Bose–Hubbard model on the Kekulé honeycomb lattice at filling 1

Each site of the infinite Kekulé honeycomb lattice (disjoint hexagons, joined by link bonds) holds any number of bosons, n = b†b. A site has 2 hexagon bonds and 1 link bond.
H = −Σ_hexagon K_ij − ½ Σ_link K_ij + Σ u_i, with K_ij = b_i†b_j + h.c. and u = 10n(n − 1).
Bound e, the lowest energy per site at mean density ⟨n⟩ = 1.

Bounds and percentage ranges are rounded outwards (lower ends down, upper ends up). Gaps and other percentages come from the printed numbers.

Anderson's bound writes H as a sum of overlapping cluster Hamiltonians h, each at least its lowest level. A chemical potential handles the density: replacing u by v = u − 1.4n shifts e by −1.4. Each h conserves N = Σ n, so small N can be diagonalized (levels at or near the minimum are rounded down, to certified floors). For the tail of large N, h is bounded by a sum of one-site floors, since ±K_ij ≤ n_i + n_j.
A hexagon bond has h = −K₁₂ + 0.4(v₁ + v₂). On |1, 1⟩, |2, 0⟩ (symmetrized) it is [−1.12, −2; −2, 6.88]. For N = 0…2 the lowest levels are 0, −1.56, −1.5922. For whole n the floor is 4n² − 5.56n ≥ 5n − 6.56 on each end, so h ≥ 5N − 13.12, which is at least 1.88 from N = 3 on.
A link bond has 1/2 times the h of a hexagon bond.
So e ≥ 1.4 − 1.5922 + 1/2 × (−0.7961) ≥ −0.591.

Trial states bound e from above. The best Gutzwiller product of one-site states that was found has n = 1. On-site energy 0 and hopping 0 give e ≤ 0.000. Products of clusters of 2 sites, holding 1/2 of the hexagon bonds, give −0.099. Those of 4 sites, holding 2/3 of the hexagon bonds and 1/6 of the link bonds, give −0.136. A pair gas starts from n = 1 everywhere, with energy 0. Exciting a bond to (|2, 0⟩ + |0, 2⟩)/√2 costs Δ = 20, with matrix element τ = 2 and 1 on hexagon and link bonds. Let ψ be the square root of a distribution that excites disjoint bonds with weight y² each, y = 0.097 and 0.048. As ψ ≥ 0 and no off-diagonal element of H is positive, other hops can be dropped, and a bond that is excited with probability w adds at most w(Δ − 2τ/y). The monomer–dimer recursion gives w ≥ 0.009111 and 0.002215. With 1 and 1/2 bonds per site that adds at most −0.217, so e ≤ −0.217.

In the table, a cluster's bonds first have equal weights within a class, each with its share of its ends. Then each u, n and bond gets its own weight. The chemical potential is optimized for every entry. Sectors up to the listed N are certified one by one, on symmetric states, which hold the lowest level by Perron–Frobenius. A star is all the bonds at one site. A double star is a bond and every bond that touches it. Gaps from the reweighted bounds to −0.217 are relative to T = 0.422, the size of the retained hopping energy in the pair gas.
clusters | sites | N ≤ | states in the largest sector | e ≥ (equal) | e ≥ (reweighted) | gap | seconds
bonds | 2, 2 | 24 | 13 | −0.591 | −0.591 | 89% | 0.2
stars | 4 | 12 | 252 | −0.334 | −0.277 | 14% | 0.8
double stars | 6, 6 | 17 | 13167 | −0.310 | −0.248 | 7.3% | 12
hexagons | 6, 6 | 11 | 728 | −0.315 | −0.313 | 23% | 0.7

Once averaged over the lattice's symmetries, a state has the same ⟨n⟩, ⟨u⟩ and ⟨K⟩ throughout each class, and reweighting exploits that. The optimum of the equally weighted double stars has these uncertified averages (leaving out a cluster whose bonds' best weights are nearly 0, where any missing share lies):
part | averages | its best share of the class's u or K
α: 2 sites of degree 3 | ⟨n⟩ = 1.00, ⟨u⟩ = 0.38 | 0.92
β: 2 sites of degree 1 | ⟨n⟩ = 1.00, ⟨u⟩ = 0.21 | 0.06
γ: 2 sites of degree 1 | ⟨n⟩ = 1.00, ⟨u⟩ = 0.11 | 0.01
1 hexagon bond α–α | ⟨K⟩ = 0.40 | 0.50
2 hexagon bonds α–β | ⟨K⟩ = 0.56 | 0.49
2 link bonds α–γ | ⟨K⟩ = 0.39 | 0.98
After reweighting, ⟨u⟩ = 0.28 on sites, ⟨K⟩ = 0.45 on hexagon bonds and ⟨K⟩ = 0.30 on link bonds. Leaving the weights of n, of u or of the bonds unoptimized gives −0.280, −0.304 or −0.272. With all weights free, also making equivalent sites agree on every P(n) up to n = 4 adds nothing visible. Thus −0.248 ≤ e ≤ −0.217, and the Gutzwiller bound is too high by 51% to 59% of T.

With the hopping scaled by s, using reweighted stars:
s | e ≥ | Gutzwiller e ≤ | its largest |⟨b⟩|
1/4 | −0.015 | 0.000 | 0
1/2 | −0.063 | 0.000 | 0
3/4 | −0.149 | 0.000 | 0
5/4 | −0.453 | 0.000 | 0
3/2 | −0.678 | −0.022 | 0.37
2 | −1.271 | −0.413 | 0.67
As e is concave in s, the true hopping energy at s = 1 is at least (−0.678 + 0.217)/0.5 = −0.922 and at most (−0.217 + 0.063)/0.5 = −0.308.